Choosing among the T1 and T2′ conditions

Example 1: formaldoxime, in STO-3G

Formaldoxime (CH₃NO, SMILES C=NO). Its nuclei are fixed at these points, in Å:
C −0.162 −1.142 0
N 0.493 −0.07 0
O −0.255 1.099 0
H4 −1.247 −1.199 0
H5 0.41 −2.053 0
H6 0.401 1.81 0
We keep 18 electrons in 15 localized RHF/STO-3G orbitals, and freeze 6 core electrons. Filled in Hartree–Fock: 1 = σ(C–N), 2 = π(C–N), 3 = σ(C–H4), 4 = σ(C–H5), 5 = sp(N), 6 = σ(N–O), 7 = sp(O), 8 = p(O), 9 = σ(O–H6). Empty: 10 = σ*(C–N), 11 = π*(C–N), 12 = σ*(C–H4), 13 = σ*(C–H5), 14 = σ*(N–O), 15 = σ*(O–H6).

H is the Hamiltonian in these orbitals, defined by its integrals rounded to doubles, and E₀ is its lowest singlet energy, in this finite basis and not the continuum. Energies are in millihartree, measured from the Hartree–Fock energy, rounded to −166.64817 hartree. Hartree–Fock means the solution that our iterations reach, which need not be the lowest. Bounds are proved, rounding errors included, and other numbers are only computed. The bounds are rounded outwards, and the windows between them come from the printed numbers. A solve can stop short of its optimum, usually by under 0.1 millihartree, so two solves of the same program can differ slightly.

A lower bound L comes from a semidefinite program that writes H − L as a sum of squares, plus terms that vanish at this electron number and spin. The P, Q and G conditions supply the squares O†O in which O is a sum of terms a_p a_q (P), of terms a†_p a†_q (Q), or of terms a†_p a_q and a constant (G). The T2′ condition supplies (C + u)†(C + u) + (C + v)(C + v)†, whose three-body parts cancel. Here C is a sum of cubic terms a†_p a_q a_r, and u and v are sums of single annihilators. The T1 condition supplies C†C + CC† with C a sum of terms a_p a_q a_r. For a singlet, T1 and T2′ each split by the spin of C, into a doublet and a quartet part. The quartet part of T2′ has no u or v, so it is plain T2. The dual program minimizes the energy over one- and two-electron density matrices that give the vanishing terms a zero mean and no allowed square a negative one. No real state need have these relaxed density matrices. A square's mean is a quadratic form in its coefficients, so each condition says that this form's matrix has no negative eigenvalue. To write it, we normal-order the terms with respect to Hartree–Fock, and count distinct products of spin-orbital operators as orthonormal.

An upper bound comes from a trial state, for which we try two or more choices of orbitals and starting point, suggested by a rough solve with the whole T2′ doublet, and keep the most promising. Apart from the bound, we compute the state's second-order perturbation correction, from a random sample of its terms if there are too many to sum.

A selected-CI trial state of about 1 million determinants in localized orbitals gives E₀ ≤ −198.3, and second-order perturbation theory would lower its energy by less than 0.01. P, Q and G give E₀ ≥ −248.3, so the window between the bounds is 50.0 wide.

P, Q, G and the whole T2′ doublet give E₀ ≥ −200.1, a window of 1.8. All of T1 and the T2 quartet add less than 0.1 to that.

In full, the cubic conditions have 1120 rows (T1 doublet), 455 rows (T1 quartet), 3375 rows (T2′ doublet) and 1575 rows (T2 quartet), one for each independent cubic term. We now start again without them, and add only some at a time, chosen by where their three orbital indices lie. Each round tries several additions, and keeps the one that gains most per new row. We stop after nine rounds, or sooner if we have fewer than four additions to try, or if what is left to gain is under 3% of the rise from our first bound to the whole T2′ doublet's. The sets of orbitals are these.
set | what it holds | orbitals
occupied | the filled orbitals | 1–9
π | the π bonds and antibonds | 2, 11
empty | the empty orbitals | 10–15
correlated | the orbitals whose occupation changes most in the trial state | 2, 11, 14

Before trying a change, we find the lowest and the fifth-lowest eigenvalue of the enlarged matrix at the present relaxed density matrices, in thousandths. A negative eigenvalue is a violation, and any above −0.05 is shown as 0.

For each cubic condition we consider all its rows, those with a repeated index, and those with at least one, two or three indices in each set. A round's candidates are the ones that would add at least 20 rows and at least 25% to our cubic rows, with only one of each size for each condition. If there are more than nine, we make a quick estimate of the lowest eigenvalue with each, and try the six with the lowest ratio of that to √(new rows), and three others at random.

Round 1. We try 9 of the 47 candidates.
addition | new rows | lowest eigenvalue | fifth
(a) T1 doublet, at least one index in the occupied set | 1050 | −11.0 | −8.9
(b) T1 doublet, at least two indices in the π set | 54 | −4.7 | 0
(c) T1 doublet, at least one index in the π set | 392 | −10.6 | −7.0
(d) T1 doublet, at least two indices in the correlated set | 116 | −5.0 | −0.2
(e) T1 quartet, at least one index in the π set | 169 | −5.9 | −3.2
(f) T2′ doublet, at least one index in the π set | 1178 | −22.1 | −11.7
(g) T2′ doublet, at least two indices in the empty set | 1188 | −19.1 | −12.2
(h) T2′ doublet, at least one index in the empty set | 2646 | −27.4 | −20.5
(i) T2′ doublet, at least one index in the correlated set | 1647 | −22.3 | −14.1
Gains (here and below, from the unrounded bounds), largest first: (h) 46.7, (g) 29.8, (i) 25.3, (a) 19.9, (f) 17.4, (c) 7.7, (e) 3.0, (d) 0.24, (b) 0.18.
We add (g), which gives E₀ ≥ −218.5, a window of 20.2.

Round 2, with 1188 rows of T2′ doublet. We try 9 of the 25 candidates.
addition | new rows | lowest eigenvalue | fifth
(a) T1 doublet, at least one index in the π set | 392 | −3.5 | −1.5
(b) T2′ doublet, all three indices in the occupied set | 729 | −3.6 | −2.7
(c) T2′ doublet, in full | 2187 | −8.9 | −6.6
(d) T2′ doublet, at least one index in the π set | 715 | −6.9 | −3.9
(e) T2′ doublet, at least one index in the empty set | 1458 | −7.0 | −4.8
(f) T2′ doublet, at least one index in the correlated set | 907 | −7.1 | −4.9
(g) T2′ doublet, a repeated index | 387 | −4.3 | −2.9
(h) T2 quartet, all three indices in the occupied set | 324 | −0.2 | 0
(i) T2 quartet, at least two indices in the empty set | 549 | −2.8 | −0.6
Gains, largest first: (c) 18.5, (e) 16.9, (f) 10.3, (g) 9.2, (d) 6.8, (b) 5.8, (a) 0.87, (i) 0.59, (h) 0.01.
We add (g), which gives E₀ ≥ −209.3, a window of 11.0.

Round 3, with 1575 rows of T2′ doublet. We try 9 of the 20 candidates.
addition | new rows | lowest eigenvalue | fifth
(a) T1 doublet, at least one index in the correlated set | 548 | −1.6 | −0.4
(b) T1 doublet, in full | 1120 | −1.8 | −1.0
(c) T2′ doublet, in full | 1800 | −4.5 | −3.3
(d) T2′ doublet, at least one index in the π set | 624 | −3.7 | −2.3
(e) T2′ doublet, at least one index in the empty set | 1296 | −4.1 | −2.8
(f) T2′ doublet, at least one index in the correlated set | 792 | −3.9 | −2.4
(g) T2 quartet, at least two indices in the occupied set | 1026 | −0.7 | −0.1
(h) T2 quartet, at least one index in the occupied set | 1485 | −1.0 | −0.7
(i) T2 quartet, at least one index in the correlated set | 783 | −0.9 | −0.4
Gains, largest first: (c) 9.2, (e) 8.9, (f) 5.5, (d) 4.2, (b) 0.99, (h) 0.53, (a) 0.28, (i) 0.22, (g) 0.05.
We add (f), which gives E₀ ≥ −203.9, a window of 5.6.

Round 4, with 2367 rows of T2′ doublet. We try 9 of the 11 candidates.
addition | new rows | lowest eigenvalue | fifth
(a) T1 doublet, at least two indices in the occupied set | 726 | 0 | 0
(b) T1 doublet, at least one index in the occupied set | 1050 | −0.5 | −0.1
(c) T1 doublet, at least one index in the empty set | 880 | −0.6 | 0
(d) T1 doublet, in full | 1120 | −0.7 | −0.2
(e) T2′ doublet, in full | 1008 | −2.0 | −1.3
(f) T2′ doublet, at least one index in the empty set | 672 | −1.6 | −1.2
(g) T2 quartet, at least two indices in the occupied set | 1026 | −0.1 | 0
(h) T2 quartet, at least one index in the occupied set | 1485 | −0.2 | 0
(i) T2 quartet, in full | 1575 | −0.3 | 0
Gains, largest first: (e) 3.8, (f) 3.6, (d) 0.17, (c) 0.08, (b) 0.02, (a) 0.00, (g) 0.00, (h) 0.00, (i) 0.00.
We add (f), which gives E₀ ≥ −200.2, a window of 1.9.

Example 2: nitrosomethane, in STO-3G

The definitions and methods carry over from above, with every symbol now referring to this example.

Nitrosomethane (CH₃NO, SMILES CN=O). Its nuclei are fixed at these points, in Å:
C 0.141 −1.088 0
N −0.494 0.204 0
O 0.23 1.173 0
H4 −0.233 −1.619 −0.876
H5 −0.233 −1.619 0.876
H6 1.234 −1.047 0
We keep 18 electrons in 15 localized RHF/STO-3G orbitals, and freeze 6 core electrons. Filled in Hartree–Fock: 1 = σ(C–N), 2 = σ(C–H4), 3 = σ(C–H5), 4 = σ(C–H6), 5 = sp(N), 6 = σ(N–O), 7 = πz(N–O), 8 = s(O), 9 = p(O). Empty: 10 = σ*(C–N), 11 = σ*(C–H4), 12 = σ*(C–H5), 13 = σ*(C–H6), 14 = σ*(N–O), 15 = πz*(N–O).

Energies are in millihartree, measured from the Hartree–Fock energy, rounded to −166.64526 hartree.

A selected-CI trial state of about 1 million determinants in localized orbitals gives E₀ ≤ −209.3, and second-order perturbation theory would lower its energy by 0.01. P and G alone give E₀ ≥ −348.3, so the window between the bounds is 139.0 wide.

P, Q, G and the whole T2′ doublet give E₀ ≥ −211.1, a window of 1.8. All of T1 and the T2 quartet add less than 0.1 to that.

In full, the cubic conditions have 1120 rows (T1 doublet), 455 rows (T1 quartet), 3375 rows (T2′ doublet) and 1575 rows (T2 quartet), one for each independent cubic term. The sets of orbitals are these.
set | what it holds | orbitals
occupied | the filled orbitals | 1–9
N | the orbitals that involve N | 1, 5–7, 10, 14, 15
empty | the empty orbitals | 10–15
correlated | the orbitals whose occupation changes most in the trial state | 7, 10, 14, 15

We also try Q in every round until we add it.

Round 1. We try Q and 9 of the 54 candidates.
addition | new rows | lowest eigenvalue | fifth
(a) Q, in full | 225 | −250.6 | −39.2
(b) T1 doublet, all three indices in the N set | 112 | −142.0 | −43.1
(c) T1 doublet, all three indices in the correlated set | 20 | −48.0 | −35.0
(d) T1 doublet, at least one index in the correlated set | 680 | −238.9 | −59.9
(e) T1 doublet, a repeated index | 210 | −234.2 | −223.6
(f) T1 quartet, at least two indices in the correlated set | 70 | −51.0 | −42.3
(g) T2′ doublet, all three indices in the N set | 343 | −188.1 | −93.2
(h) T2′ doublet, all three indices in the correlated set | 64 | −77.5 | −0.4
(i) T2′ doublet, a repeated index | 645 | −283.6 | −247.8
(j) T2 quartet, all three indices in the correlated set | 24 | −1.5 | 0
Gains (here and below, from the unrounded bounds), largest first: (a) 85.8, (i) 80.5, (d) 63.9, (g) 56.1, (e) 43.8, (b) 31.4, (f) 18.2, (c) 10.3, (h) 9.1, (j) 0.03.
We add (c), which gives E₀ ≥ −338.0, a window of 128.7.

Round 2, with 20 rows of T1 doublet. We try Q and 9 of the 53 candidates.
addition | new rows | lowest eigenvalue | fifth
(a) Q, in full | 225 | −212.1 | −35.0
(b) T1 doublet, at least two indices in the occupied set | 723 | −193.6 | −100.8
(c) T1 doublet, all three indices in the N set | 92 | −112.6 | −14.3
(d) T1 doublet, at least one index in the correlated set | 660 | −198.3 | −40.3
(e) T1 doublet, a repeated index | 198 | −195.9 | −179.0
(f) T1 quartet, all three indices in the occupied set | 84 | 0 | 0
(g) T2′ doublet, at least one index in the occupied set | 3159 | −254.4 | −218.5
(h) T2′ doublet, all three indices in the N set | 343 | −152.9 | −49.2
(i) T2′ doublet, at least two indices in the N set | 1519 | −172.8 | −142.2
(j) T2′ doublet, a repeated index | 645 | −239.0 | −207.8
Gains, largest first: (g) 126, (i) 85.1, (a) 75.5, (j) 70.2, (d) 53.6, (h) 45.9, (e) 42.0, (b) 40.0, (c) 21.1, (f) 0.00.
We add (a), which gives E₀ ≥ −262.5, a window of 53.2.

Round 3, with 20 rows of T1 doublet and 225 rows of Q. We try 9 of the 53 candidates.
addition | new rows | lowest eigenvalue | fifth
(a) T1 doublet, all three indices in the N set | 92 | −5.2 | −2.4
(b) T1 doublet, at least two indices in the empty set | 377 | −6.3 | −4.5
(c) T2′ doublet, at least two indices in the occupied set | 2187 | −25.6 | −14.3
(d) T2′ doublet, at least two indices in the empty set | 1188 | −20.5 | −13.4
(e) T2′ doublet, at least one index in the empty set | 2646 | −31.8 | −22.1
(f) T2′ doublet, at least two indices in the correlated set | 592 | −8.6 | −6.6
(g) T2′ doublet, a repeated index | 645 | −13.7 | −10.5
(h) T2′ doublet, in full | 3375 | −32.5 | −25.8
(i) T2 quartet, all three indices in the correlated set | 24 | −0.8 | 0
Gains, largest first: (h) 51.4, (e) 49.4, (c) 38.7, (d) 31.7, (g) 13.6, (f) 8.6, (b) 2.9, (a) 1.0, (i) 0.01.
We add (d), which gives E₀ ≥ −230.7, a window of 21.4.

Round 4, with 20 rows of T1 doublet, 225 rows of Q and 1188 rows of T2′ doublet. We try 9 of the 28 candidates.
addition | new rows | lowest eigenvalue | fifth
(a) T1 quartet, at least one index in the occupied set | 435 | −3.5 | −2.0
(b) T1 quartet, in full | 455 | −3.5 | −2.0
(c) T2′ doublet, in full | 2187 | −12.7 | −8.1
(d) T2′ doublet, at least two indices in the N set | 952 | −9.1 | −6.4
(e) T2′ doublet, at least one index in the N set | 1837 | −11.7 | −7.7
(f) T2′ doublet, at least one index in the empty set | 1458 | −11.0 | −6.0
(g) T2′ doublet, at least one index in the correlated set | 1099 | −8.6 | −6.6
(h) T2′ doublet, a repeated index | 387 | −5.9 | −3.3
(i) T2 quartet, at least one index in the occupied set | 1485 | −4.1 | −2.9
Gains, largest first: (c) 19.6, (f) 17.7, (e) 16.5, (g) 13.2, (d) 11.8, (h) 9.4, (i) 4.5, (b) 1.2, (a) 1.1.
We add (h), which gives E₀ ≥ −221.3, a window of 12.0.

Round 5, with 20 rows of T1 doublet, 225 rows of Q and 1575 rows of T2′ doublet. We try 9 of the 24 candidates.
addition | new rows | lowest eigenvalue | fifth
(a) T1 doublet, at least two indices in the occupied set | 723 | −0.3 | 0
(b) T1 doublet, at least two indices in the N set | 484 | −2.0 | −0.5
(c) T1 doublet, in full | 1100 | −2.4 | −1.1
(d) T1 quartet, at least one index in the N set | 399 | −1.1 | −0.5
(e) T2′ doublet, in full | 1800 | −6.5 | −4.1
(f) T2′ doublet, at least two indices in the N set | 780 | −4.7 | −3.3
(g) T2′ doublet, at least one index in the N set | 1560 | −5.9 | −3.8
(h) T2′ doublet, at least one index in the empty set | 1296 | −5.6 | −3.6
(i) T2′ doublet, at least one index in the correlated set | 960 | −4.9 | −3.5
Gains, largest first: (e) 10.2, (h) 9.8, (g) 8.6, (i) 6.7, (f) 6.6, (c) 0.80, (d) 0.23, (b) 0.20, (a) 0.00.
We add (f), which gives E₀ ≥ −214.7, a window of 5.4.

Example 3: the anion CH₃O₂⁻ (SMILES CO[O-]) with its C–O2 bond stretched to 2.25 Å, in the valence orbitals of 6-31G

The definitions and methods carry over from above, with every symbol now referring to this example.

The anion CH₃O₂⁻ (SMILES CO[O-], with its heavy atoms numbered from the left), with its C–O2 bond stretched from 1.37 to 2.25 Å. Its nuclei are fixed at these points, in Å:
C 0.532 −1.51 0
O2 −0.766 0.328 0
O3 0.087 1.494 0
H4 1.188 −1.567 −0.89
H5 −0.137 −2.387 0
H6 1.188 −1.567 0.89
We keep 20 electrons in 15 localized RHF/6-31G valence orbitals, freeze 6 core electrons and leave out everything beyond the span of the intrinsic atomic orbitals (built on a minimal ANO-RCC basis). Filled in Hartree–Fock: 1 = σ(C–O2), 2 = σ(C–H4), 3 = σ(C–H5), 4 = σ(C–H6), 5 = s(O2), 6 = pz(O2), 7 = σ(O2–O3), 8 = s(O3), 9 = pz(O3), 10 = p(O3). Empty: 11 = σ*(C–O2), 12 = σ*(C–H4), 13 = σ*(C–H5), 14 = σ*(C–H6), 15 = σ*(O2–O3).

Energies are in millihartree, measured from the Hartree–Fock energy, rounded to −188.97573 hartree.

A selected-CI trial state of about 500,000 determinants in natural orbitals gives E₀ ≤ −218.4, and second-order perturbation theory would lower its energy by less than 0.01. P and G alone give E₀ ≥ −389.5, so the window between the bounds is 171.1 wide.

P, Q, G and the whole T2′ doublet give E₀ ≥ −221.5, a window of 3.1. All of T1 and the T2 quartet add less than 0.1 to that.

In full, the cubic conditions have 1120 rows (T1 doublet), 455 rows (T1 quartet), 3375 rows (T2′ doublet) and 1575 rows (T2 quartet), one for each independent cubic term. The sets of orbitals are these.
set | what it holds | orbitals
occupied | the filled orbitals | 1–10
O3 | the orbitals that involve O3 | 7–10, 15
empty | the empty orbitals | 11–15
correlated | the orbitals whose occupation changes most in the trial state | 1, 7, 10, 11, 15

We also try Q in every round until we add it.

Round 1. We try Q and 9 of the 30 candidates.
addition | new rows | lowest eigenvalue | fifth
(a) Q, in full | 225 | −338.0 | −54.7
(b) T1 doublet, all three indices in the correlated set | 40 | −85.4 | 0
(c) T1 doublet, a repeated index | 210 | −306.2 | −75.1
(d) T1 doublet, in full | 1120 | −330.1 | −119.5
(e) T1 quartet, at least one index in the occupied set | 445 | −66.6 | −32.3
(f) T2′ doublet, all three indices in the occupied set | 1000 | −223.6 | −208.4
(g) T2′ doublet, at least two indices in the occupied set | 2500 | −241.1 | −224.3
(h) T2′ doublet, all three indices in the correlated set | 125 | −192.3 | −70.4
(i) T2′ doublet, a repeated index | 645 | −357.4 | −325.1
(j) T2 quartet, all three indices in the correlated set | 50 | −88.1 | −27.5
Gains (here and below, from the unrounded bounds), largest first: (a) 132, (g) 132, (d) 113, (i) 112, (c) 53.1, (f) 45.5, (h) 36.6, (e) 17.9, (j) 9.6, (b) 1.2.
We add (a), which gives E₀ ≥ −257.4, a window of 39.0.

Round 2, with 225 rows of Q. We try 9 of the 30 candidates.
addition | new rows | lowest eigenvalue | fifth
(a) T1 doublet, all three indices in the correlated set | 40 | −8.6 | 0
(b) T1 doublet, at least two indices in the correlated set | 290 | −11.3 | −5.5
(c) T1 quartet, at least two indices in the correlated set | 110 | −1.6 | 0
(d) T2′ doublet, at least two indices in the occupied set | 2500 | −19.6 | −13.4
(e) T2′ doublet, at least one index in the occupied set | 3250 | −34.9 | −20.3
(f) T2′ doublet, all three indices in the correlated set | 125 | −13.3 | −7.9
(g) T2′ doublet, at least two indices in the correlated set | 875 | −22.8 | −14.7
(h) T2′ doublet, at least one index in the correlated set | 2375 | −34.1 | −17.6
(i) T2 quartet, all three indices in the correlated set | 50 | −6.1 | −3.0
Gains, largest first: (e) 34.7, (d) 20.7, (h) 19.7, (g) 6.4, (f) 1.9, (i) 1.1, (b) 1.1, (a) 0.30, (c) 0.02.
We add (i), which gives E₀ ≥ −256.4, a window of 38.0.

Round 3, with 225 rows of Q and 50 rows of T2 quartet. We try 9 of the 35 candidates.
addition | new rows | lowest eigenvalue | fifth
(a) T1 doublet, all three indices in the correlated set | 40 | −0.1 | 0
(b) T1 doublet, a repeated index | 210 | −1.7 | −0.4
(c) T1 quartet, at least one index in the occupied set | 445 | −5.3 | −3.4
(d) T2′ doublet, at least one index in the occupied set | 3250 | −32.5 | −20.2
(e) T2′ doublet, at least two indices in the correlated set | 875 | −18.3 | −9.3
(f) T2′ doublet, at least one index in the correlated set | 2375 | −31.1 | −14.8
(g) T2′ doublet, a repeated index | 645 | −13.6 | −9.7
(h) T2′ doublet, in full | 3375 | −33.9 | −24.0
(i) T2 quartet, at least two indices in the empty set | 383 | −10.4 | −7.6
Gains, largest first: (h) 34.8, (d) 33.7, (f) 18.7, (g) 8.8, (i) 7.7, (e) 5.3, (c) 3.8, (b) 0.25, (a) 0.00.
We add (i), which gives E₀ ≥ −248.6, a window of 30.2.

Round 4, with 225 rows of Q and 433 rows of T2 quartet. We try 9 of the 29 candidates.
addition | new rows | lowest eigenvalue | fifth
(a) T1 doublet, at least one index in the occupied set | 1080 | −7.8 | −5.9
(b) T1 quartet, at least two indices in the correlated set | 110 | 0 | 0
(c) T2′ doublet, at least two indices in the occupied set | 2500 | −14.8 | −9.0
(d) T2′ doublet, at least one index in the occupied set | 3250 | −25.2 | −13.6
(e) T2′ doublet, at least two indices in the correlated set | 875 | −12.5 | −7.5
(f) T2′ doublet, at least one index in the correlated set | 2375 | −25.1 | −13.2
(g) T2′ doublet, a repeated index | 645 | −9.6 | −4.4
(h) T2′ doublet, in full | 3375 | −26.4 | −15.4
(i) T2 quartet, at least one index in the empty set | 701 | −6.8 | −4.4
Gains, largest first: (h) 27.1, (d) 25.9, (f) 14.9, (c) 13.1, (a) 9.3, (i) 8.0, (g) 4.8, (e) 4.0, (b) 0.00.
We add (i), which gives E₀ ≥ −240.7, a window of 22.3.

Round 5, with 225 rows of Q and 1134 rows of T2 quartet. We try 9 of the 20 candidates.
addition | new rows | lowest eigenvalue | fifth
(a) T1 doublet, at least one index in the correlated set | 790 | −6.2 | −3.3
(b) T1 quartet, at least one index in the occupied set | 445 | −2.4 | −0.3
(c) T2′ doublet, at least one index in the occupied set | 3250 | −19.9 | −9.6
(d) T2′ doublet, at least two indices in the correlated set | 875 | −8.7 | −3.7
(e) T2′ doublet, at least one index in the correlated set | 2375 | −19.9 | −10.0
(f) T2′ doublet, a repeated index | 645 | −7.3 | −1.3
(g) T2′ doublet, in full | 3375 | −20.8 | −10.7
(h) T2 quartet, in full | 441 | −2.5 | −1.0
(i) T2 quartet, at least one index in the correlated set | 294 | −2.1 | −0.8
Gains, largest first: (g) 19.1, (c) 18.0, (e) 10.9, (f) 2.5, (d) 2.3, (a) 2.2, (h) 1.8, (i) 1.6, (b) 0.60.
We add (g), which gives E₀ ≥ −221.6, a window of 3.2.